The 0–0 Franck–Condon factor for ⁸⁸Sr³²S → ⁸⁸Sr³²S⁺

In the photoionization of ⁸⁸Sr³²S, each electronic state has a vibrational Hamiltonian H = −B d²/dρ² + V on ρ = r/rₑ > 0, where r is the bond length and z = 1 − 1/ρ. In cm⁻¹, for the reduced mass 23.445 u, without rotation or electron spin:

⁸⁸Sr³²S (¹Σ⁺): rₑ = 2.471 Å, B = 0.1178, V = 283000z² − 386000z³ − 635000z⁴ + 780000z⁵ + 20000000z⁶, fitted to CCSD(T)/def2-TZVPP energies from 2.21 to 2.79 Å.
⁸⁸Sr³²S⁺ (²Π): rₑ = 2.626 Å, B = 0.1043, V = 250600z² − 262000z³ − 379000z⁴ − 135000z⁵ + 18000000z⁶, fitted to CCSD(T)/def2-TZVPP energies from 2.37 to 2.98 Å.

Outside those ranges each V is only made to keep a single well. These rounded numbers define the problem. Use energy bounds to enclose q, the squared overlap in r of the two exact ground states. All claims are about this model, not about experiment.

Bounds, including any figure marked "at least", are rounded outwards (lower ones down, upper ones up), with Eckart's ε − L and α rounded up, and β − L down. Percentages, ratios and ⟨V⟩ (as ε less the kinetic energy) come from the printed numbers, but ε − L for several functions does not.

If a trial state has energy ε, and L ≤ E₀ and ε < β ≤ E₁, then Eckart's inequality limits its angle α from the ground state: sin²α ≤ (ε − L)/(β − L), in radians. A better L is Temple's, ε − σ²/(β − ε), where σ² is the energy variance. Kratzer's potential D(z − η)² supplies a first L, and β, through its levels D(1 − η)²(1 − g/n²), with g = D/B and n = v + ½ + √(g + ¼).

For ⁸⁸Sr³²S, V ≥ 218100z² (g = 1851400) gives L = 160.2, and V ≥ 220000(z − 0.0008)² − 1 gives β = 480.4. The state ρ^1546 exp(−1544ρ) has kinetic energy 0.1178·1544²/3091 = 90.8533 and ⟨V⟩ ≈ 91.2809, so ε ≤ 182.1342. Then sin²α ≤ 22.0/320.2, and α ≤ 0.266. Its energy variance is 29.80, so Temple's bound is L = 182.0342, which gives sin²α ≤ 0.100/298.3 and α ≤ 0.0184. On a grid, uncertified, α = 0.0051.

For ⁸⁸Sr³²S⁺, V ≥ 209260z² (g = 2006300) gives L = 147.6, and V ≥ 210000(z − 0.0005)² − 1 gives β = 441.8. The state ρ^1547.8 exp(−1546ρ) has kinetic energy 0.1043·1546²/3094.6 = 80.5562 and ⟨V⟩ ≈ 80.8347, so ε ≤ 161.3909. Then sin²α ≤ 13.8/294.2, and α ≤ 0.219. Its energy variance is 13.92, so Temple's bound is L = 161.3412, which gives sin²α ≤ 0.0497/280.4 and α ≤ 0.0134. On a grid, uncertified, α = 0.0039.

In r the trial states decay as exp(−624.84824r) and exp(−588.72810r), and peak at 2.4742 and 2.6291 Å. With I(n, k) = Γ(n)/kⁿ their overlap is

I(3094.8, 1213.57634)/√(I(3093, 1249.69648)·I(3096.6, 1177.4562)) ≈ 0.24039 ≈ cos 1.32803.

Angles between states obey the triangle inequality, so with Temple's bounds the exact states are 1.32803 ± 0.0318 apart, and 0.043 ≤ q ≤ 0.074. The table's later rows mix in neighbouring powers of ρ, equally on both sides, and θ is the angle between the two trial states.

functions | L from | ε − L of ⁸⁸Sr³²S | α of ⁸⁸Sr³²S | ε − L of ⁸⁸Sr³²S⁺ | α of ⁸⁸Sr³²S⁺ | θ | q | width/0.0583927 | time
1 | Kratzer | 22.0 | 0.266 | 13.8 | 0.219 | 1.3280 | [0.00, 0.45] | 771% | –
1 | Temple | 0.100 | 0.0184 | 0.0497 | 0.0134 | 1.32803 | [0.043, 0.074] | 53% | 6 ms
3 | Temple | 0.0998 | 0.0183 | 0.0496 | 0.0134 | 1.32782 | [0.043, 0.074] | 53% | 8 ms
5 | Temple | 3.64×10⁻⁵ | 0.000350 | 8.36×10⁻⁶ | 0.000173 | 1.3267601 | [0.05813, 0.05863] | 0.86% | 10 ms
7 | Temple | 1.86×10⁻⁶ | 7.90×10⁻⁵ | 3.20×10⁻⁷ | 3.38×10⁻⁵ | 1.3267432 | [0.05833, 0.05845] | 0.21% | 20 ms
9 | Temple | 9.44×10⁻⁹ | 5.63×10⁻⁶ | 4.68×10⁻¹⁰ | 1.30×10⁻⁶ | 1.326741733 | [0.0583861, 0.0583927] | 0.011% | 30 ms

Three functions gain almost nothing over one. From 1 to 9 functions the sum of Temple's two gaps shrinks 1.5×10⁷-fold, but that of the angles, which go as their square roots, only 4600-fold. In the last row ⁸⁸Sr³²S contributes 81% of the total. Harmonic states exp(−a(r − rₑ)²/2), with a₁ = 253.849 and a₂ = 224.781 Å⁻² and centres 0.155 Å apart, would give q = [2√(a₁a₂)/(a₁ + a₂)]·exp(−0.155²a₁a₂/(a₁ + a₂)) ≈ 0.05693, too low by at least 0.0014. In the Franck–Condon approximation, at least 94.1% of the transitions leave ⁸⁸Sr³²S⁺ vibrationally excited. The nine functions put the zero-point energies in [182.10665, 182.10666] and [161.37640, 161.37641], so it changes by an amount in [−20.73026, −20.73024] cm⁻¹.

Gaps and ratios use the printed bounds unless stated. Intermediate decimals and uncertified values are each rounded from full precision.